Building the Kantorovich potential of three electrons on 8 sites of a face-centred cubic lattice

A finite lattice model has three electrons, at most two per site. With coordinates in units of 1/√2, the sites are A (1,3,0), B (0,4,0), C (1,2,1), D (0,3,1), E (2,3,1), F (1,1,2), G (0,2,2), H (1,0,3). The Coulomb pair energy 60/r is rounded to w = 60, 42, 35, 30, 23, 20, 17 at squared distances r² = 1, 2, 3, 4, 7, 9, 13. A pair on one site has w = 120. The mean occupations are ρ = A 0.3, B 0.7, C 0.3, D 0.3, E 0.2, F 0.6, G 0.3, H 0.3. A plan is a mixture of configurations (lists of occupied sites) with these means, and V is the least mean repulsion of any plan. No quantum state with these occupations has less.

The pair energies are
    A   B   C   D   E   F   G   H
A 120  60  60  60  60  30  35  20
B     120  35  60  35  23  30  17
C         120  60  60  60  60  30
D             120  42  35  60  23
E                 120  35  35  23
F                     120  60  60
G                         120  35
H                             120

Given any potential u on the sites, call a configuration's repulsion minus its sum of u its net energy. If c is the lowest of the 112 net energies, averaging gives V ≥ c + Σ u_i ρ_i. Start from the Hartree potential Σ_j w_ij ρ_j, rounded: u = A 161, B 165, C 172, D 168, E 136, F 169, G 157, H 121. The lowest is BCF, with c = 118 − 165 − 172 − 169 = −388, so V ≥ −388 + 477.8 = 89.8.

If every lowest configuration has at most k electrons in a set S, but ρ(S) > k, raising u on S by δ gains δ(ρ(S) − k), until a fuller configuration ties. Each step scans many sets for an S with a large gain. It lists the configurations that are lowest, then one that ties with them soonest and its present net energy.
1. S = ACDEGH has ρ = 1.7 but gets 1 from BCF. BCH has 2 there, at 82 − 165 − 172 − 121 = −376, so δ = 12. Now u = (173, 165, 184, 180, 148, 169, 169, 133), c = −400, V ≥ 98.2.
2. S = EFGH has ρ = 1.4 but gets 1 from BCF, BCH. BFG has 2 there, at 113 − 165 − 169 − 169 = −390, so δ = 10. Now u = (173, 165, 184, 180, 158, 179, 179, 143), c = −410, V ≥ 102.2.
3. S = ACDEG has ρ = 1.4 but gets 1 from BCF, BCH, BFG. ADF has 2 there, at 125 − 173 − 180 − 179 = −407, so δ = 3. Now u = (176, 165, 187, 183, 161, 179, 182, 143), c = −413, V ≥ 103.4.
4. S = ABCDEG has ρ = 2.1 but gets 2 from ADF, BCF, BCH, BFG. BCG has 3 there, at 125 − 165 − 187 − 182 = −409, so δ = 4. Now u = (180, 169, 191, 187, 165, 179, 186, 143), c = −421, V ≥ 103.8.
5. S = E has ρ = 0.2 but gets none from ADF, BCF, BCG, BCH, BFG. BEF has 1 there, at 93 − 169 − 165 − 179 = −420, so δ = 1. Now u = (180, 169, 191, 187, 166, 179, 186, 143), c = −421, V ≥ 104.

The lowest configurations can now be mixed into ρ, and such a plan attains the bound:
probability | configuration | repulsion | sum of u
0.3 | ADF | 60 + 30 + 35 = 125 | 546
0.3 | BCH | 35 + 17 + 30 = 82 | 503
0.2 | BFG | 23 + 30 + 60 = 113 | 534
0.1 | BEF | 35 + 23 + 35 = 93 | 514
0.1 | BEG | 35 + 30 + 35 = 100 | 521
Hence V = 0.3·125 + 0.3·82 + 0.2·113 + 0.1·93 + 0.1·100 = 104, which is 134.75 below the mean field, ½Σ_ij w_ij ρ_i ρ_j = 238.75. Relative to that 134.75, the gap was 11% initially, 4.3% after step 1, 0.45% after step 3 and 0.15% after step 4.

Other starting points would have given:
trial potential | u, rounded | lowest | V ≥ | gap
zero | 0, 0, 0, 0, 0, 0, 0, 0 | BEH | 75 | 22%
the Fermi–Amaldi potential, 2/3 of Σ_j w_ij ρ_j | 107, 110, 114, 112, 90, 112, 105, 81 | BCH | 94.9 | 6.8%
the potential of ρ less the one unit of charge nearest the site (its own first) | 83, 63, 94, 90, 67, 73, 79, 45 | ADF | 97.6 | 4.7%